Raising a lower bound with T1 and T2 operators, a few at a time: one C–C π bond and two C–H σ bonds of methylketene with its C2–H8 bond stretched to 1.75 Å

Methylketene (C₃H₄O, SMILES CC=C=O, with its heavy atoms numbered from the left), with its C2–H8 bond stretched from 1.08 to 1.75 Å. Bond lengths in Å: C2–C3 1.29; C1–H5 1.09. We keep 6 electrons in 6 atom-centred combinations of RHF/cc-pVDZ orbitals, and freeze the other 24. They are 1 = sp(C1→H5), 2 = s(H5), 3 = sp(C2→H8), 4 = s(H8), 5 = p(C2), 6 = p(C3).

Let a_p and b_p remove an up and a down electron from orbital p, and E_pq = a_p†a_q + b_p†b_q. Then H = Σ h_pq E_pq + ½ Σ (pq|rs) (E_pq E_rs − δ_qr E_ps) is defined by these rounded integrals, with h_pq = h_qp and (pq|rs) = (qp|rs) = (rs|pq). Any others are set to zero. That can drop small repulsion integrals, apart from their mean field, which we add to h. With that and the rounding, this H is only a model of the active space. Energies are in millihartree.
h11 = −1955, h22 = −1669, h33 = −2226, h44 = −1621, h55 = −2063, h66 = −1564, h12 = −424, h13 = 83, h14 = −9, h23 = −2, h24 = −5, h34 = −132, h56 = −218
(11|11) = 800, (11|22) = 498, (11|33) = 280, (11|44) = 178, (11|55) = 292, (11|66) = 209, (22|22) = 805, (22|33) = 210, (22|44) = 139, (22|55) = 223, (22|66) = 194, (33|33) = 688, (33|44) = 357, (33|55) = 551, (33|66) = 323, (44|44) = 664, (44|55) = 277, (44|66) = 201, (55|55) = 589, (55|66) = 347, (66|66) = 614
(12|12) = 16, (13|13) = 2, (34|34) = 10, (35|35) = 49, (36|36) = 3, (45|45) = 2, (56|56) = 10
(11|12) = 4, (11|13) = 4, (11|14) = 6, (11|23) = −5, (11|24) = −2, (11|34) = −6, (11|56) = 3, (22|12) = 30, (22|14) = 4, (22|23) = −7, (22|24) = −5, (22|34) = −3, (22|56) = 4, (33|12) = −5, (33|13) = 9, (33|14) = −2, (33|23) = 3, (33|34) = −17, (33|56) = −2, (44|12) = −4, (44|13) = 3, (44|14) = −2, (44|23) = 4, (44|24) = −4, (44|34) = −9, (44|56) = 2, (55|12) = −3, (55|13) = 3, (55|14) = −2, (55|34) = −19, (55|56) = 2, (66|12) = 2, (66|56) = −6
(35|36) = −3

E₀ is the lowest energy of this finite-basis H for 6 electrons with total spin 0. ⟨H⟩ is linear in the moments γ_pq = ⟨E_pq⟩ and Γ(pq|rs) = ⟨E_pq E_rs⟩ − δ_qr γ_ps, the spin-free one- and two-electron reduced density matrices (RDMs). As H is real, we can take the state to be real, with γ_pq = γ_qp and Γ(pq|rs) = Γ(rs|pq) = Γ(qp|sr). Minimizing ⟨H⟩ over all values of the moments that meet a chosen set of necessary conditions is a semidefinite program, and gives a lower bound (the variational 2-RDM method, or bootstrap).

Our operators are the excitations E_pq, the triplet excitations M_pq = √6 b_p†a_q, the singlet pairs S_pq = b_q a_p + b_p a_q, the triplet pairs T_pq = √6 a_q a_p, the hole pairs S† and T†, and c_p = √2 a_p and c†. The square roots only clear fractions. Averaging a state over all directions of its spin leaves γ and Γ unchanged, so we always do so, for trial states too. Then γ and Γ determine the averages of our operators' products, through ⟨a_p†a_q⟩ = γ_pq/2, ⟨a_p†b_r†b_s a_q⟩ = [2Γ(pq|rs) + Γ(ps|rq)]/6 and ⟨a_p†a_r†a_s a_q⟩ = [Γ(pq|rs) − Γ(ps|rq)]/6, and the same with a and b exchanged.

The N-representability conditions that we impose are:
- Sum rules, two for the number of electrons and one for the total spin: Σ γ_pp = 6, Σ_r Γ(pq|rr) = 5γ_pq and Σ_r Γ(pr|rq) = −γ_pq.
- The square O†O has ⟨O†O⟩ ≥ 0 for every real combination O of the operators in a chosen basis, so that their moment matrix ⟨A†B⟩ is positive semidefinite. It has a block for each type of operator, and the constant 1 counts as type E. Complete blocks give the P (S, T), Q (S†, T†) and G (E, M) conditions.

For a cubic operator O, the three-body terms cancel in the anticommutator {O†, O} = O†O + OO†, which we take as its square. So ⟨{O†, O}⟩ ≥ 0 is one more condition on the same moments (Erdahl). Cubic operators in the basis get blocks of their own, with entries ⟨{A†, B}⟩. The blocks Ec and Ma hold the products E_pq c_r (spin 1/2) and M_pq a_r (spin 3/2), and if complete they give the T2 condition. Sc and Ta hold S_pq c_r (spin 1/2) and T_pq a_r (spin 3/2), and give T1. Not all are independent, as S_pq c_r + S_qr c_p + S_rp c_q = 0.

This H is small enough to diagonalize, so we do that first. To make a trial state, we take the main kets of the exact lowest state, and optimize and round their amplitudes. This trial state, which we don't normalize, gives an upper bound. In its kets, pq creates the singlet pair a_p†b_q† + a_q†b_p†, and pp creates a_p†b_p†.
ψ = 500|12 34 56⟩ + 484|11 34 56⟩ + 470|12 34 55⟩ + 440|11 34 55⟩ + 367|22 34 56⟩ + 359|22 34 55⟩ + 349|12 33 56⟩ + 325|11 33 56⟩ + 324|12 44 55⟩ + 309|11 44 55⟩ + 309|12 33 55⟩ + 284|12 44 56⟩ + 281|11 44 56⟩ + 280|11 34 66⟩ + 280|12 34 66⟩ + 279|11 33 55⟩ + 261|22 33 56⟩ + 240|22 33 55⟩ + 236|22 44 55⟩ + 226|12 33 66⟩ + 217|11 33 66⟩ + 199|22 44 56⟩ + 198|22 34 66⟩ + 162|22 33 66⟩ + 146|11 44 66⟩ + 143|12 44 66⟩ + 96|22 44 66⟩ + 77|14 33 56⟩ + 76|24 33 56⟩ + 68|24 33 55⟩ + 66|14 33 55⟩ + 56|11 24 55⟩ − 54|13 44 55⟩ − 54|13 44 56⟩ − 54|23 44 55⟩ + 53|11 24 56⟩ − 52|23 44 56⟩ + 51|14 33 66⟩ + 49|24 33 66⟩ − 45|14 22 55⟩ + 42|11 23 56⟩ − 41|14 22 56⟩ + 39|11 23 55⟩ + 38|12 35 46⟩ + 36|11 35 46⟩ − 34|13 22 56⟩ − 33|13 22 55⟩ − 31|13 44 66⟩ − 29|23 44 66⟩ + 28|11 24 66⟩ + 27|22 35 46⟩ + 25|11 23 66⟩ − 21|14 22 66⟩ − 20|13 22 66⟩ − 16|12 33 44⟩ − 15|11 33 44⟩ − 13|13 24 56⟩ − 12|13 24 55⟩ − 12|22 33 44⟩ − 10|11 55 66⟩ − 10|12 55 66⟩ − 8|13 24 66⟩ − 7|22 55 66⟩ + 6|33 44 56⟩
Its energy is U ≈ −8085.150, and its correlation energy, counted from the determinant of its most occupied natural orbitals, is 66. The orbitals hold 1.10, 0.89, 1.05, 0.96, 1.19 and 0.81 electrons. By the gap we mean U minus the lower bound, and by a gain or loss a rise or fall of the lower bound. We also use E₀ to judge our progress and decide when to stop.

We start with every linear and quadratic operator in the basis. The bound is then −8087.370.

At each step we look for single operators or small groups that would rule out the current minimizer, and shortlist them, mainly by cheap estimates that use ψ. We try each candidate by solving again, and keep the one that raises the bound most per operator. Those that we show or work through are picked afterwards: the winner, and a sample that favours large gains and violations. Choices are made before rounding, and ties or very near ties are broken arbitrarily. Gains, losses and computed bounds follow from the rounded gaps, so a very small gain or loss shows as zero. Moments, matrix entries, weights and other diagnostics are each rounded from unrounded values, so they can disagree in the last digits, or show as zero when small. Numbers are computed in floating point unless they are called proved. Proved bounds are rounded outwards, and the windows between them come from the printed numbers, as do percentages. By the minimizer we mean the optimal moments, taken near their analytic centre if they aren't unique.

The dual solution is a certificate: it writes ⟨H⟩ as the bound plus nonnegative terms, such as weighted squares. A term's slack is its value in ψ, so the slacks add up to the gap and show where the bound, or ψ, falls short. In a tight certificate, an operator's square can therefore have a large weight only if the operator nearly annihilates ψ. A certificate's split into squares isn't unique, so squares that we quote in different places can come from different splits. If a square averages to −v at the minimizer, forcing it up to zero should raise the bound by about kv²/2, where k is its stiffness. A new operator often gains more than that, since it allows other squares too. One extra solve gives the stiffness of every square: 1/k = gᵀ(∇²Φ)⁻¹g, where g is the gradient of that average with respect to the independent moments, and Φ = −μ Σ log det is the interior-point solver's barrier, summed over the blocks and scalar inequalities, at the central path's point with μ = gap/200.

Step 1. The gap is 2.220. We try 13 candidates, and show 6.
Slack in each block or other part of the certificate, leaving out any that rounds to zero: E 1.35, M 0.28, S 0.09, S† 0.16, T 0.25, T† 0.09.
Terms with most slack, taking at most one from each block: the square of E35 − 0.91 E64 − 0.66 E53 + 0.58 E46 + … with weight 18 has 0.8; the square of T56 − 0.14 T12 + 0.11 T34 + 0.04 T13 + … with weight 64 has 0.23.
add | lowest eigenvector of the enlarged matrix | eigenvalue −v | eigenvector's square in ψ | k | kv²/2 | gain
E35c6, E36c5 | 0.8 E35c6 − 0.6 E36c5 | −0.0089 | 0.0046 | 5300 | 0.21 | 0.205
E35c6, E36c5, E46c6 | 0.8 E35c6 − 0.5 E36c5 + 0.2 E46c6 | −0.013 | 0.0023 | 4200 | 0.35 | 0.454
E35c6, E36c5, E64c6 | 0.8 E35c6 − 0.6 E36c5 − 0.04 E64c6 | −0.011 | 0.0048 | 7100 | 0.43 | 0.273
S35c6, S36c5 | 0.8 S35c6 − 0.6 S36c5 | −0.0091 | 0.0037 | 4700 | 0.19 | 0.224
S35c6, S36c5, S55c4 | 0.8 S35c6 − 0.5 S36c5 + 0.1 S55c4 | −0.014 | 0.0016 | 3500 | 0.34 | 0.483
S66c5 | S66c5 | −0.00064 | 0.0012 | 50000 | 0.010 | 0.013
We keep S35c6, S36c5 and S55c4. The new certificate has S55c4 in the square of S35c6 − 0.64 S36c5 + 0.13 S55c4, with weight 40.

Step 2. The gap is 1.737. We try 30 candidates, and show 8.
The minimizer has Γ(24|42) = −0.376 (−0.395 in ψ; coefficient 0 in ⟨H⟩) and Γ(24|43) = 0.179 (0.167 in ψ; coefficient 0 in ⟨H⟩). For A = T12a4 and B = T13a4,
⟨{A†, A}⟩ = 6 − 3γ11 − 3γ22 − 3γ44 + Γ(11|22) + Γ(11|44) − Γ(12|21) − Γ(14|41) + Γ(22|44) − Γ(24|42) = −0.0015
⟨{A†, B}⟩ = −3γ23 + Γ(11|23) − Γ(12|31) + Γ(23|44) − Γ(24|43) = −0.0052, ⟨{B†, B}⟩ = 6 − 3γ11 − 3γ33 − 3γ44 + Γ(11|33) + Γ(11|44) − Γ(13|31) − Γ(14|41) + Γ(33|44) − Γ(34|43) = 0.005
So O = A + 0.6B has ⟨{O†, O}⟩ = −0.0059, against 0.0015 in ψ.
Adding T12a4 and T13a4 would give the enlarged matrix the lowest eigenvalue −0.0045, whose eigenvector's square has stiffness 4200, which suggests a gain of 0.043. They gain 0.062, and separately they gain 0.056 and 0.000.
Other candidates:
add | eigenvector | −v | in ψ | k | kv²/2 | gain
M35a6, M63a5 | M35a6 + 0.03 M63a5 | −0.0027 | 0.0013 | 27000 | 0.10 | 0.081
S25c6, S56c2 | 0.6 S35c6 + 0.6 S25c6 − 0.4 S36c5 + 0.3 S56c2 + … | −0.0073 | 0.0011 | 1800 | 0.048 | 0.057
S33c4 | 0.8 S35c6 − 0.5 S36c5 − 0.1 S33c4 + 0.1 S55c4 | −0.00083 | 0.0027 | 50000 | 0.017 | 0.028
S34c6, S66c5 | S66c5 + 0.04 S34c6 | −0.0041 | 0.0021 | 9700 | 0.082 | 0.096
S55c3 | 0.8 S35c6 − 0.5 S36c5 + 0.1 S55c4 − 0.03 S55c3 | −0.00072 | 0.0015 | 180000 | 0.047 | 0.037
T12a4 | T12a4 | −0.0015 | 0 | 52000 | 0.059 | 0.056
T35a6 | T35a6 | −0.0015 | 0 | 52000 | 0.059 | 0.056
We keep T12a4, which takes three electrons from sp(C1→H5), s(H5) and s(H8).

Step 3. The gap is 1.681. We try 48 candidates, and show 7.
(a) The minimizer has Γ(12|65) = 0.952 (0.930 in ψ; coefficient 0 in ⟨H⟩) and Γ(12|56) = 0.916 (0.897 in ψ; coefficient 0 in ⟨H⟩). For A = S56c2, B = S66c1, C = S55c1 and D = S36c5,
⟨{A†, A}⟩ = 4 − 2γ22 − 2γ55 − 2γ66 + Γ(22|55) + Γ(22|66) + 2Γ(55|66) + 2Γ(56|65) = 2.422
⟨{A†, B}⟩ = 2Γ(12|65) = 1.904, ⟨{B†, B}⟩ = 8 − 4γ11 − 8γ66 + 4Γ(11|66) + 4Γ(66|66) = 1.528
⟨{A†, C}⟩ = 2Γ(12|56) = 1.832, ⟨{B†, C}⟩ = 4Γ(56|56) = 1.365, ⟨{C†, C}⟩ = 8 − 4γ11 − 8γ55 + 4Γ(11|55) + 4Γ(55|55) = 1.61
⟨{A†, D}⟩ = γ23 − Γ(23|66) + Γ(25|53) − Γ(26|63) = −0.023, ⟨{B†, D}⟩ = 2Γ(15|63) = 0.115, ⟨{C†, D}⟩ = −2Γ(13|56) − 2Γ(16|53) = 0.15, ⟨{D†, D}⟩ = 4 − 2γ33 − 2γ55 − 2γ66 + Γ(33|55) + 2Γ(33|66) + 2Γ(36|63) + Γ(55|66) = 0.73
So O = A − 0.9B − 0.4C + 0.2D has ⟨{O†, O}⟩ = −0.038, against 0.082 in ψ.
Adding S55c1, S56c2 and S66c1 would give eigenvalue −0.020 and stiffness 94, so we expect 0.019. They gain 0.033, and separately they gain 0.031, 0.027 and 0.024.
(b) The minimizer has Γ(66|66) = 0.2053 (0.2088 in ψ) and Γ(35|46) = 0.026 (0.010 in ψ; coefficient 0 in ⟨H⟩). For A = S66c5 and B = S46c3,
⟨{A†, A}⟩ = 8 − 4γ55 − 8γ66 + 4Γ(55|66) + 4Γ(66|66) = 0.0004
⟨{A†, B}⟩ = 2Γ(35|46) = 0.052, ⟨{B†, B}⟩ = 4 − 2γ33 − 2γ44 − 2γ66 + Γ(33|44) + Γ(33|66) + 2Γ(44|66) + 2Γ(46|64) = 0.60
So O = A − 0.1B has ⟨{O†, O}⟩ = −0.0040, against 0.0034 in ψ.
Adding S46c3 and S66c5 would give eigenvalue −0.0041 and stiffness 9000, so we expect 0.076. They gain 0.086, though neither helps alone.
Gains from other candidates: S25c6 → 0.032; S26c5 → 0.019; S33c4 → 0.031; T12a3 → 0.011; T15a6 → 0.002.
We keep S46c3 and S66c5. The new certificate has S46c3 in the square of S66c5 − 0.06 S46c3, with weight 43.

Step 4. The gap is 1.595. We try 32 candidates, and show 8.
Terms with most slack: the square of E55 + 0.75 E33 − 0.6 E56 − 1.38 + … with weight 147 has 0.22; the square of T34† + 0.12 T13† + 0.11 T24† + 0.1 T56† + … with weight 46 has 0.17.
The off-diagonal moments that lower the minimizer's energy most, relative to ψ, are γ13 = −0.147 (−0.142 in ψ; coefficient 166 in ⟨H⟩, counting every term with this moment), Γ(35|53) = −0.665 (−0.655 in ψ; coefficient 49 in ⟨H⟩) and Γ(35|35) = −0.012 (−0.007 in ψ; coefficient 49 in ⟨H⟩).
The minimizer has Γ(24|42) = −0.378 (−0.395 in ψ; coefficient 0 in ⟨H⟩) and γ44 = 0.963 (0.959 in ψ). For A = T12a4 and B = T15a6,
⟨{A†, A}⟩ = 6 − 3γ11 − 3γ22 − 3γ44 + Γ(11|22) + Γ(11|44) − Γ(12|21) − Γ(14|41) + Γ(22|44) − Γ(24|42) = 0
⟨{A†, B}⟩ = Γ(25|46) − Γ(26|45) = 0.0023, ⟨{B†, B}⟩ = 6 − 3γ11 − 3γ55 − 3γ66 + Γ(11|55) + Γ(11|66) − Γ(15|51) − Γ(16|61) + Γ(55|66) − Γ(56|65) = 0.006
So O = A − 0.3B has ⟨{O†, O}⟩ = −0.00084, against 0.00038 in ψ.
Adding T15a6 would give eigenvalue −0.00081 and stiffness 1600, so we expect 0.001. It gains 0.001.
Other candidates:
add | eigenvector | −v | in ψ | k | kv²/2 | gain
S25c6 | 0.9 S35c6 − 0.5 S36c5 + 0.2 S55c4 + 0.08 S25c6 | −0.0032 | 0.0031 | 6300 | 0.032 | 0.059
S35c4, S44c5 | 0.8 S66c5 − 0.5 S46c3 − 0.3 S44c5 − 0.07 S35c4 | −0.0042 | 0.0057 | 4000 | 0.035 | 0.060
S44c5 | 0.9 S66c5 − 0.3 S46c3 − 0.2 S44c5 | −0.0022 | 0.0031 | 7200 | 0.017 | 0.037
S44c5, S45c3 | 0.9 S66c5 − 0.4 S46c3 − 0.2 S44c5 − 0.04 S45c3 | −0.0033 | 0.0044 | 5200 | 0.028 | 0.053
S55c1, S55c3 | 0.9 S35c6 − 0.4 S36c5 + 0.2 S55c4 − 0.05 S55c1 + … | −0.0046 | 0.0029 | 6200 | 0.066 | 0.140
S55c6 | 0.7 S55c6 − 0.7 S66c5 + 0.06 S46c3 | −0.0082 | 0.0010 | 6100 | 0.21 | 0.191
T45a6 | 0.7 T45a6 − 0.7 T12a4 | −0.00050 | 0 | 35000 | 0.004 | 0.004
We keep S55c6, which takes three electrons from p(C2) and p(C3).

Step 5. The gap is 1.404. We try 32 candidates, and show 12.
Slack by part: E 0.74, M 0.20, S 0.08, S† 0.12, T 0.03, T† 0.06, Sc 0.17.
(a) The minimizer has Γ(33|55) = 1.211 (1.217 in ψ) and Γ(35|53) = −0.658 (−0.655 in ψ; coefficient 49 in ⟨H⟩). For A = S35c6, B = S36c5, C = S55c4 and D = S25c6,
⟨{A†, A}⟩ = 4 − 2γ33 − 2γ55 − 2γ66 + 2Γ(33|55) + Γ(33|66) + 2Γ(35|53) + Γ(55|66) = 0.5006
⟨{A†, B}⟩ = −2 + γ33 + γ55 + γ66 − Γ(33|55) − Γ(33|66) − Γ(35|53) − Γ(36|63) + Γ(56|65) = 0.5978, ⟨{B†, B}⟩ = 4 − 2γ33 − 2γ55 − 2γ66 + Γ(33|55) + 2Γ(33|66) + 2Γ(36|63) + Γ(55|66) = 0.721
⟨{A†, C}⟩ = 2Γ(35|64) = −0.861, ⟨{B†, C}⟩ = −2Γ(34|65) − 2Γ(35|64) = −0.993, ⟨{C†, C}⟩ = 8 − 4γ44 − 8γ55 + 4Γ(44|55) + 4Γ(55|55) = 1.67
⟨{A†, D}⟩ = −2γ23 + 2Γ(23|55) + Γ(23|66) + 2Γ(25|53) = −0.041, ⟨{B†, D}⟩ = γ23 − Γ(23|55) − Γ(23|66) − Γ(25|53) − Γ(26|63) = 0.005, ⟨{C†, D}⟩ = 2Γ(25|64) = −0.10, ⟨{D†, D}⟩ = 4 − 2γ22 − 2γ55 − 2γ66 + 2Γ(22|55) + Γ(22|66) + 2Γ(25|52) + Γ(55|66) = 0.60
So O = A − 0.6B + 0.17C + 0.1D has ⟨{O†, O}⟩ = −0.0053, against 0.0038 in ψ.
Adding S25c6 would give eigenvalue −0.0041 and stiffness 3600, so we expect 0.030. It gains 0.059.
(b) The minimizer has Γ(66|66) = 0.2065 (0.2088 in ψ) and Γ(35|46) = 0.018 (0.010 in ψ; coefficient 0 in ⟨H⟩). For A = S66c5, B = S46c3 and C = S33c5,
⟨{A†, A}⟩ = 8 − 4γ55 − 8γ66 + 4Γ(55|66) + 4Γ(66|66) = 0.00250
⟨{A†, B}⟩ = 2Γ(35|46) = 0.0367, ⟨{B†, B}⟩ = 4 − 2γ33 − 2γ44 − 2γ66 + Γ(33|44) + Γ(33|66) + 2Γ(44|66) + 2Γ(46|64) = 0.592
⟨{A†, C}⟩ = 4Γ(36|36) = −0.0357, ⟨{B†, C}⟩ = −2Γ(34|56) − 2Γ(36|54) = −0.747, ⟨{C†, C}⟩ = 8 − 8γ33 − 4γ55 + 4Γ(33|33) + 4Γ(33|55) = 1.14
So O = A − 0.13B − 0.05C has ⟨{O†, O}⟩ = −0.00033, against 0.0014 in ψ.
Adding S33c5 would give eigenvalue −0.0010 and stiffness 34000, so we expect 0.017. It gains 0.034.
Gains from other candidates: S15c4 → 0.026; S25c6 and S26c5 → 0.094; S25c6 and S56c2 → 0.094; S25c6 and S66c1 → 0.067; S36c2 → 0.023; S44c5 → 0.054; S45c6 → 0.025; S55c1 → 0.047; S55c3 → 0.038; T12a3 and T15a6 → 0.021.
We keep S25c6, which takes three electrons from s(H5), p(C2) and p(C3).

Step 6. The gap is 1.345. We try 30 candidates, and show 11.
The minimizer has Γ(56|66) = 0.3522 (0.3542 in ψ; coefficient −12 in ⟨H⟩) and Γ(66|66) = 0.2066 (0.2088 in ψ). For A = S66c5, B = S55c6, C = S46c3 and D = S15c4,
⟨{A†, A}⟩ = 8 − 4γ55 − 8γ66 + 4Γ(55|66) + 4Γ(66|66) = 0.00256
⟨{A†, B}⟩ = 4γ56 − 4Γ(55|56) − 4Γ(56|66) = −0.00058, ⟨{B†, B}⟩ = 8 − 8γ55 − 4γ66 + 4Γ(55|55) + 4Γ(55|66) = 0.0018
⟨{A†, C}⟩ = 2Γ(35|46) = 0.0378, ⟨{B†, C}⟩ = −2Γ(35|45) = −0.0178, ⟨{C†, C}⟩ = 4 − 2γ33 − 2γ44 − 2γ66 + Γ(33|44) + Γ(33|66) + 2Γ(44|66) + 2Γ(46|64) = 0.609
⟨{A†, D}⟩ = −2Γ(16|46) = −0.017, ⟨{B†, D}⟩ = 2Γ(15|46) = 0.022, ⟨{C†, D}⟩ = −Γ(13|56) − Γ(16|53) = 0.08, ⟨{D†, D}⟩ = 4 − 2γ11 − 2γ44 − 2γ55 + Γ(11|44) + 2Γ(11|55) + 2Γ(15|51) + Γ(44|55) = 1.04
So O = A − 0.6B − 0.1C + 0.04D has ⟨{O†, O}⟩ = −0.0011, against 0.0038 in ψ.
Adding S15c4 would give eigenvalue −0.00092 and stiffness 42000, so we expect 0.018. It gains 0.029.
Other candidates:
add | eigenvector | −v | in ψ | k | kv²/2 | gain
S13c5 | 0.8 S55c6 − 0.5 S66c5 + 0.06 S46c3 − 0.05 S13c5 | −0.0024 | 0.0039 | 4300 | 0.012 | 0.026
S26c5 | 0.6 S35c6 + 0.5 S25c6 − 0.5 S26c5 − 0.4 S36c5 + … | −0.011 | 0.0028 | 500 | 0.030 | 0.035
S44c5 | 0.9 S66c5 − 0.4 S55c6 − 0.3 S46c3 − 0.1 S44c5 | −0.0017 | 0.0020 | 9200 | 0.013 | 0.040
S55c3 | 0.8 S35c6 − 0.5 S36c5 + 0.2 S55c4 − 0.03 S55c3 + … | −0.00091 | 0.0011 | 170000 | 0.070 | 0.054
S56c2 | 0.6 S35c6 + 0.6 S25c6 − 0.4 S36c5 + 0.3 S56c2 + … | −0.0072 | 0.0015 | 1300 | 0.034 | 0.035
S56c4 | 0.9 S35c6 − 0.5 S36c5 + 0.2 S55c4 − 0.021 S56c4 + … | −0.00076 | 0.00077 | 190000 | 0.055 | 0.044
S66c1 | 0.7 S35c6 − 0.5 S36c5 + 0.4 S25c6 + 0.2 S66c1 + … | −0.0037 | 0.0060 | 620 | 0.004 | 0.008
S66c3 | 0.9 S35c6 − 0.5 S36c5 + 0.1 S55c4 − 0.021 S66c3 + … | −0.00059 | 0.00083 | 280000 | 0.049 | 0.036
T12a3 | 0.7 T12a4 + 0.7 T12a3 | −0.0031 | 0 | 1400 | 0.007 | 0.007
T15a6 | 0.8 T12a4 − 0.6 T15a6 | −0.0062 | 0.0016 | 520 | 0.010 | 0.008
We keep S55c3, which takes three electrons from sp(C2→H8) and p(C2).

Step 7. The gap is 1.291. We try 30 candidates, and show 6.
Gains from some candidates: S13c5 → 0.025; S16c3 → 0.046; S26c5 → 0.031; S35c4 → 0.017; S56c2 → 0.031; T12a3 and T15a6 → 0.011.
A larger group can help where its members can't. So when progress is slow, we may also add many of a block's operators at once, and repeatedly drop those that the certificate needs least. Of the groups along the way that are small enough for one step (never over 14) and keep over 15% of the gain that the pruning starts with, we take the one that gains most per operator. Blocks that are hardly violated or lack fewer than four operators are left out. A dash means that the operators added gain too little to be worth pruning, or that pruning left no such group. In blocks Ec, Ma and Sc the pruning starts from only 64 of the missing operators.
block | lowest eigenvalue if complete | missing operators | gain from all | group left by pruning | its gain | per operator
Ec | −0.032 | 216 | 1.188 | – | – | –
Ma | −0.023 | 90 | 0.879 | M11a4, M22a4, M24a5, M31a3, M31a5, M33a6, M34a5, M43a5 | 0.097 | 0.012
Sc | −0.027 | 82 | 0.876 | S14c5, S26c4, S33c5, S44c5 | 0.134 | 0.034
Ta | −0.011 | 19 | 0.123 | T12a5, T12a6, T13a5, T13a6, T14a5, T23a5, T24a5, T34a5, T34a6, T45a6 | 0.089 | 0.0089
We keep S16c3, which takes three electrons from sp(C1→H5), sp(C2→H8) and p(C3).

Step 8. The gap is 1.245. We try 30 candidates, and show 9.
(a) The minimizer has Γ(35|46) = 0.019 (0.010 in ψ; coefficient 0 in ⟨H⟩). For A = S55c6 and B = S35c4,
⟨{A†, A}⟩ = 8 − 8γ55 − 4γ66 + 4Γ(55|55) + 4Γ(55|66) = 0.0017
⟨{A†, B}⟩ = 2Γ(35|46) = 0.0385, ⟨{B†, B}⟩ = 4 − 2γ33 − 2γ44 − 2γ55 + Γ(33|44) + 2Γ(33|55) + 2Γ(35|53) + Γ(44|55) = 0.60
So O = A − 0.06B has ⟨{O†, O}⟩ = −0.00076, against 0.0011 in ψ.
Adding S35c4 would give eigenvalue −0.0015 and stiffness 13000, so we expect 0.015. It gains 0.017.
(b) The minimizer has Γ(35|46) = 0.019 (0.010 in ψ; coefficient 0 in ⟨H⟩) and Γ(66|66) = 0.2078 (0.2088 in ψ). For A = S66c5, B = S46c3, C = S33c5 and D = S16c3,
⟨{A†, A}⟩ = 8 − 4γ55 − 8γ66 + 4Γ(55|66) + 4Γ(66|66) = 0.00279
⟨{A†, B}⟩ = 2Γ(35|46) = 0.0385, ⟨{B†, B}⟩ = 4 − 2γ33 − 2γ44 − 2γ66 + Γ(33|44) + Γ(33|66) + 2Γ(44|66) + 2Γ(46|64) = 0.611
⟨{A†, C}⟩ = 4Γ(36|36) = −0.0345, ⟨{B†, C}⟩ = −2Γ(34|56) − 2Γ(36|54) = −0.746, ⟨{C†, C}⟩ = 8 − 8γ33 − 4γ55 + 4Γ(33|33) + 4Γ(33|55) = 1.136
⟨{A†, D}⟩ = 2Γ(16|35) = −0.007, ⟨{B†, D}⟩ = −2γ14 + Γ(14|33) + 2Γ(14|66) + 2Γ(16|64) = 0.111, ⟨{C†, D}⟩ = −2Γ(13|65) − 2Γ(15|63) = 0.09, ⟨{D†, D}⟩ = 4 − 2γ11 − 2γ33 − 2γ66 + Γ(11|33) + 2Γ(11|66) + 2Γ(16|61) + Γ(33|66) = 1.00
So O = A − 0.18B − 0.1C + 0.03D has ⟨{O†, O}⟩ = −0.0011, against 0.0015 in ψ.
Adding S33c5 would give eigenvalue −0.0023 and stiffness 16000, so we expect 0.042. It gains 0.065.
(c) The minimizer has Γ(24|42) = −0.376 (−0.395 in ψ; coefficient 0 in ⟨H⟩) and Γ(24|43) = 0.178 (0.167 in ψ; coefficient 0 in ⟨H⟩). For A = T12a4 and B = T13a4,
⟨{A†, A}⟩ = 6 − 3γ11 − 3γ22 − 3γ44 + Γ(11|22) + Γ(11|44) − Γ(12|21) − Γ(14|41) + Γ(22|44) − Γ(24|42) = 0
⟨{A†, B}⟩ = −3γ23 + Γ(11|23) − Γ(12|31) + Γ(23|44) − Γ(24|43) = −0.0027, ⟨{B†, B}⟩ = 6 − 3γ11 − 3γ33 − 3γ44 + Γ(11|33) + Γ(11|44) − Γ(13|31) − Γ(14|41) + Γ(33|44) − Γ(34|43) = 0.0047
So O = A + 0.5B has ⟨{O†, O}⟩ = −0.0015, against 0.0011 in ψ.
Adding T13a4 would give eigenvalue −0.0012 and stiffness 5800, so we expect 0.004. It gains 0.011.
Gains from other candidates: S26c5 → 0.031; S34c6 → 0.009; S44c5 → 0.034; S56c2 → 0.031; S66c1 → 0.012; T25a6 → 0.000.
We keep S33c5, which takes three electrons from sp(C2→H8) and p(C2). The new certificate has S33c5 in the square of S66c5 − 0.37 S55c6 − 0.13 S46c3 − 0.06 S33c5 + …, with weight 50.

Step 9. The gap is 1.180. We try 51 candidates, and show 7.
Terms with most slack: the square of E55 − 0.82 E56 − 0.66 E66 + 0.86 + … with weight 93 has 0.21; the square of M22 − 0.81 M34 + 0.75 M12 − 0.67 M44 + … with weight 13 has 0.06.
Gains from some candidates: M41a3, M43a4 and M63a6 → 0.013; S14c5, S36c4 and S44c6 → 0.026; S26c5 → 0.029; S35c4, S44c5 and S46c2 → 0.037; S56c2 → 0.029; T12a3 and T15a6 → 0.011; T35a6 and T45a6 → 0.005.
We again add many operators at once and prune them. In blocks Ec, Ma and Sc the pruning starts from only 64 of the missing operators.
block | lowest eigenvalue if complete | missing operators | gain from all | group left by pruning | its gain | per operator
Ec | −0.035 | 216 | 1.077 | – | – | –
Ma | −0.023 | 90 | 0.768 | M11a4, M11a5, M22a4, M22a5, M31a3, M33a5, M41a5, M43a5, M43a6, M44a5 | 0.103 | 0.010
Sc | −0.026 | 80 | 0.765 | S13c2, S14c2, S23c1, S23c5, S24c1, S33c6, S44c2, S44c5, S44c6 | 0.113 | 0.013
Ta | −0.010 | 19 | 0.131 | T12a5, T12a6, T13a5, T13a6, T14a5, T23a5, T24a5, T34a5, T34a6, T45a6 | 0.089 | 0.0089
We keep S26c5, which takes three electrons from s(H5), p(C2) and p(C3).

Step 10. The gap is 1.151. We try 48 candidates, and show 8.
add | eigenvector | −v | in ψ | k | kv²/2 | gain
M41a3, M43a4, M53a5 | M43a4 + 0.2 M41a3 + 0.06 M53a5 | −0.0015 | 0.0031 | 7200 | 0.008 | 0.007
S15c6, S66c3 | 0.7 S35c6 − 0.5 S36c5 + 0.3 S25c6 − 0.2 S26c5 + … | −0.0016 | 0.0028 | 2900 | 0.004 | 0.013
S16c5 | 0.8 S35c6 − 0.5 S36c5 + 0.1 S55c4 + 0.03 S16c5 + … | −0.00053 | 0.00088 | 22000 | 0.003 | 0.006
S16c5, S46c5, S66c3 | 0.6 S66c3 − 0.5 S55c3 + 0.4 S46c5 + 0.3 S25c6 + … | −0.0079 | 0.0039 | 420 | 0.013 | 0.060
S45c6, S66c4 | 0.7 S55c4 − 0.5 S66c4 + 0.3 S45c6 + 0.2 S25c6 + … | −0.0067 | 0.0027 | 870 | 0.020 | 0.040
S55c1 | 0.8 S35c6 − 0.5 S36c5 + 0.2 S55c4 − 0.1 S55c1 + … | −0.0031 | 0.0030 | 2900 | 0.014 | 0.026
S55c2 | 0.8 S35c6 − 0.5 S36c5 + 0.1 S55c4 − 0.023 S55c2 + … | −0.00078 | 0.0010 | 14000 | 0.004 | 0.008
T15a6 | 0.8 T12a4 − 0.6 T15a6 | −0.0044 | 0.0014 | 520 | 0.005 | 0.006
We keep S55c1, which takes three electrons from sp(C1→H5) and p(C2). The new certificate has S55c1 in the square of S35c6 − 0.62 S36c5 + 0.16 S55c4 − 0.016 S55c1 + …, with weight 52, and its cross terms with S55c1 supply −1.0 of the coefficient −4 of Γ(14|55) in ⟨H⟩.

Step 11. The gap is 1.125. We try 48 candidates, and show 4.
Gains from some candidates: S23c5, S44c5 and S44c6 → 0.031; S55c2 and S56c1 → 0.009; S66c1 → 0.010; T15a6 → 0.012.
We again add many operators at once and prune them. In blocks Ec, Ma and Sc the pruning starts from only 64 of the missing operators.
block | lowest eigenvalue if complete | missing operators | gain from all | group left by pruning | its gain | per operator
Ec | −0.046 | 216 | 1.022 | E11c6, E12c5, E12c6, E21c5, E21c6, E22c6, E33c5, E35c3, E44c6, E46c3, E55c6, E56c5, E65c6, E66c5 | 0.031 | 0.0022
Ma | −0.027 | 90 | 0.713 | M11a6, M22a6, M24a5, M31a5, M33a5, M33a6, M34a5, M41a5, M42a5, M43a5, M43a6, M44a6 | 0.143 | 0.012
Sc | −0.029 | 78 | 0.710 | S25c3, S33c6, S35c2, S36c4, S44c5, S44c6 | 0.131 | 0.022
Ta | −0.014 | 19 | 0.100 | T12a5, T12a6, T13a5, T13a6, T14a5, T23a5, T24a5, T34a5, T34a6 | 0.066 | 0.0073
We keep S25c3, S33c6, S35c2, S36c4, S44c5 and S44c6.

Step 12. The gap is 0.994. We try 29 candidates, and show 5.
Slack by part: E 0.50, M 0.17, S 0.07, S† 0.06, T 0.02, T† 0.04, Sc 0.13.
Gains from some candidates: S24c5 → 0.043; S66c1 → 0.013; T12a3 and T23a4 → 0.016; T15a6 → 0.012; T45a6 → 0.003.
We again add many operators at once and prune them. In blocks Ec, Ma and Sc the pruning starts from only 64 of the missing operators.
block | lowest eigenvalue if complete | missing operators | gain from all | group left by pruning | its gain | per operator
Ec | −0.054 | 216 | 0.891 | – | – | –
Ma | −0.035 | 90 | 0.583 | – | – | –
Sc | −0.045 | 72 | 0.579 | S13c2, S14c2, S16c2, S23c1, S24c1, S24c3, S26c1, S44c2, S46c2, S66c3, S66c4 | 0.151 | 0.014
Ta | −0.012 | 19 | 0.087 | – | – | –
We keep S24c5, which takes three electrons from s(H5), s(H8) and p(C2).

In tables, O combines the new operators, and perhaps some already in the basis, so that its square has a negative average at the minimizer.

Steps 13 to 19, showing only what we keep:
step | gap | add | O | ⟨{O†, O}⟩ | in ψ | gain
13 | 0.951 | S14c5 | (no short one found with round coefficients and a sizeable violation) | – | – | 0.023
14 | 0.928 | S34c5 | (no short one found with round coefficients and a sizeable violation) | – | – | 0.019
15 | 0.909 | S13c5 | (no short one found with round coefficients and a sizeable violation) | – | – | 0.030
16 | 0.879 | S23c6 | S55c6 − 0.1 S33c6 + 0.09 S34c5 − 0.06 S23c6 + 0.03 S24c5 − 0.02 S44c5 | −0.00043 | 0.00064 | 0.034
17 | 0.845 | T12a3 | T12a3 + 0.9 T12a4 | −0.0054 | 0 | 0.016
18 | 0.829 | T13a4 | T12a4 + 0.5 T13a4 | −0.0021 | 0.0011 | 0.013
19 | 0.816 | T23a4 | T12a4 − 0.9 T23a4 + 0.6 T13a4 | −0.0070 | 0.0047 | 0.022

Step 20. The gap is 0.794. We try 40 candidates, and show 7.
Terms with most slack: the square of E66 − 0.88 E55 + 0.87 E56 − 0.68 E33 + … with weight 83 has 0.17; the square of M33 + 0.72 M55 + 0.64 M66 − 0.59 M34 + … with weight 54 has 0.07.
Gains from some candidates: M51a4, M62a4 and M63a4 → 0.000; S13c6 → 0.012; S55c2 and S56c1 → 0.012; S66c1 → 0.010; T12a6, T13a6 and T23a5 → 0.005; T15a6 → 0.002; T35a6 → 0.001.
We again add many operators at once and prune them. In blocks Ec, Ma and Sc the pruning starts from only 64 of the missing operators.
block | lowest eigenvalue if complete | missing operators | gain from all | group left by pruning | its gain | per operator
Ec | −0.051 | 216 | 0.691 | E16c2, E22c6, E26c1, E33c5, E35c3, E36c4, E44c6, E46c3, E55c6, E56c6, E65c5, E65c6, E66c5, E66c6 | 0.035 | 0.0025
Ma | −0.036 | 90 | 0.384 | M11a3, M11a4, M22a3, M22a4, M31a3, M41a3, M53a5, M63a6 | 0.041 | 0.0051
Sc | −0.045 | 67 | 0.382 | S13c2, S23c1, S33c1, S33c4, S44c3 | 0.087 | 0.017
Ta | −0.0081 | 16 | 0.031 | T12a5, T12a6, T13a6, T23a5 | 0.011 | 0.0028
We keep S13c2, S23c1, S33c1, S33c4 and S44c3.

Steps 21 to 28, showing only what we keep:
step | gap | add | O | ⟨{O†, O}⟩ | in ψ | gain
21 | 0.707 | S24c3 | S23c1 − 0.85 S13c2 + 0.4 S24c3 + 0.4 S33c4 | −0.0017 | 0.0022 | 0.032
22 | 0.675 | S44c2 | S44c3 + 0.2 S33c4 + 0.15 S44c2 + 0.02 S55c3 | −0.00058 | 0.0018 | 0.022
23 | 0.653 | S66c3 | S35c6 − 0.76 S36c5 − 0.25 S55c3 + 0.2 S66c3 + 0.18 S55c4 − 0.02 S55c1 | −0.0010 | 0.0024 | 0.025
24 | 0.628 | S66c1 | S25c6 + S26c5 + 0.9 S66c1 + 0.4 S55c1 − 0.2 S36c5 | −0.055 | 0.082 | 0.014
25 | 0.614 | S13c4 | S44c3 − 0.2 S13c4 + 0.08 S66c3 − 0.07 S55c3 + 0.04 S55c4 − 0.03 S24c3 | −0.00044 | 0.0017 | 0.017
26 | 0.597 | S46c5 | (no short one found with round coefficients and a sizeable violation) | – | – | 0.016
27 | 0.581 | S45c6 | S46c5 − 0.9 S45c6 + 0.6 S55c3 − 0.54 S66c3 + 0.5 S35c6 | −0.0040 | 0.0023 | 0.015
28 | 0.566 | S16c5 | S46c5 − 0.7 S45c6 + 0.13 S55c3 + 0.07 S36c5 − 0.06 S16c5 | −0.00063 | 0.00072 | 0.014

At steps 2 and 22 we also tried adding many operators at once and pruning them, but got no better small group. With 40 operators added, the bound is −8085.702 and the gap is 0.552. We stop here to keep the program small.

To judge what completing one block would gain, we can add up kv²/2 over the negative eigenvectors that it would have at the last minimizer:
block | lowest eigenvalue | Σ kv²/2 | gain
Ec | −0.019 | 0.52 | 0.449
Ma | −0.0067 | 0.14 | 0.142
Sc | −0.0077 | 0.10 | 0.140
Ta | −0.0016 | 0.009 | 0.010
Completing every cubic block would leave a gap of 0.102.

To see which of the first 18 choices still matter, we take each out of the final basis in turn:
operators | gain when added | loss if removed now
S35c6, S36c5, S55c4 | 0.483 | 0.313
T12a4 | 0.056 | 0.015
S46c3, S66c5 | 0.086 | 0.036
S55c6 | 0.191 | 0.014
S25c6 | 0.059 | 0.009
S55c3 | 0.054 | 0.048
S16c3 | 0.046 | 0.002
S33c5 | 0.065 | 0.085
S26c5 | 0.029 | 0.008
S55c1 | 0.026 | 0.007
S25c3, S33c6, S35c2, S36c4, S44c5, S44c6 | 0.131 | 0.153
S24c5 | 0.043 | 0.004
S14c5 | 0.023 | 0.040
S34c5 | 0.019 | 0.056
S13c5 | 0.030 | 0.033
S23c6 | 0.034 | 0.016
T12a3 | 0.016 | 0.034
T13a4 | 0.013 | 0.014

A cheaper search takes the candidate with the highest score per operator at each step, without trying the others. Let −v be the lowest eigenvalue that the candidate's block would have at the minimizer, and s the average in ψ of that eigenvector's square. To offset the factors √6, we divide the violations in blocks Ma and Ta by 1.5 before comparing them. From the same start, each score picks up to 13 operators, and stops sooner if it finds no candidate that fits. These are its picks, and the gap after each:
By the violation v: S35c6 and S36c5 → 1.996; S55c4 → 1.737; S55c1, S56c2 and S66c1 → 1.717; S25c6 → 1.673; S23c4 and S33c4 → 1.525; S33c1 → 1.489; S44c3 → 1.405; S13c4 → 1.239; S23c1 → 1.188.
By the relative violation v/(v + s): T12a3 → 2.218; T12a4 → 2.202; T15a6 → 2.188; M45a6 and M53a5 → 2.127; M63a6 → 1.913; T13a4 → 1.891; T35a6 → 1.884; M64a5 → 1.645; M35a6 → 1.644; T45a6 → 1.642; M25a6 → 1.639; M15a6 → 1.625.
By their product v²/(v + s): S35c6, S36c5 and S55c4 → 1.737; S25c6 and S56c2 → 1.680; S23c4, S33c4, S44c3 and S46c5 → 1.397; S13c4 and S66c4 → 1.200; S55c1 and S66c1 → 1.174.
By the estimate kv²/2, capped at gap × v/(v + s): E35c6, E36c5 and E46c6 → 1.766; E64c6 → 1.665; E36c6 → 1.617; E66c4 → 1.565; T12a4 → 1.515; E16c6 → 1.421; S33c6, S55c6 and S66c5 → 1.307; S34c6 → 1.253; S44c6 → 1.224.
The search above left 1.125 after 13 operators.

The sum-of-squares certificate for the conditions that we chose, rounded to rational numbers and verified in exact arithmetic, proves E₀ ≥ −8085.703. These are some of its main squares:
weight | operator | slack
468 | E22 + 0.41 E12 − 0.32 E21 − 0.76 + … | 0.07
40 | S44c3 − 0.52 S23c1 + 0.49 S33c4 + 0.47 S13c2 + … | 0.03
38 | S35c6 − 0.66 S36c5 + 0.17 S55c4 + 0.14 S46c5 + … | 0.02
30 | S44c5 − 0.71 S33c5 + 0.29 S36c4 + 0.24 S46c3 + … | 0.03
21 | S33c4 + 0.53 S23c1 − 0.51 S13c2 − 0.23 S33c1 + … | 0.01
10 | S46c5 − 0.77 S45c6 + 0.33 S55c3 − 0.22 S66c3 + … | 0.01
To see why S33c5 and S44c5 go together, note that S33c5|12 33 55⟩ = S44c5|12 44 55⟩. These kets have amplitudes 309 and 324 in ψ, so they cancel in S33c5 − 0.95 S44c5. Its square averages to 0.13 in ψ, against 1.2 for S33c5 alone.
Note that S33c4|24 33 56⟩ = S33c1|12 33 56⟩. These kets have amplitudes 76 and 349 in ψ, so they cancel in S33c4 − 0.22 S33c1. Its square averages to 0.0027 in ψ, against 0.055 for S33c4 alone.
Note that (S46c5)†|12 34 56⟩ = (S45c6)†|12 34 56⟩ and (S46c5)†|12 35 46⟩ = −2 (S45c6)†|12 34 56⟩. In ψ, |12 34 56⟩ and |12 35 46⟩ have amplitudes 500 and 38, so they cancel in the adjoint of S46c5 − 0.85 S45c6. Its square averages to 0.0060 in ψ, against 0.51 for S46c5 alone.

With the trial state, we have proved −8085.703 ≤ E₀ ≤ −8085.150, a window of 0.553, or 0.84% of ψ's correlation energy. Our earlier diagonalization gave E₀ ≈ −8085.213, so the lower bound is off by 0.490 and the upper by 0.063.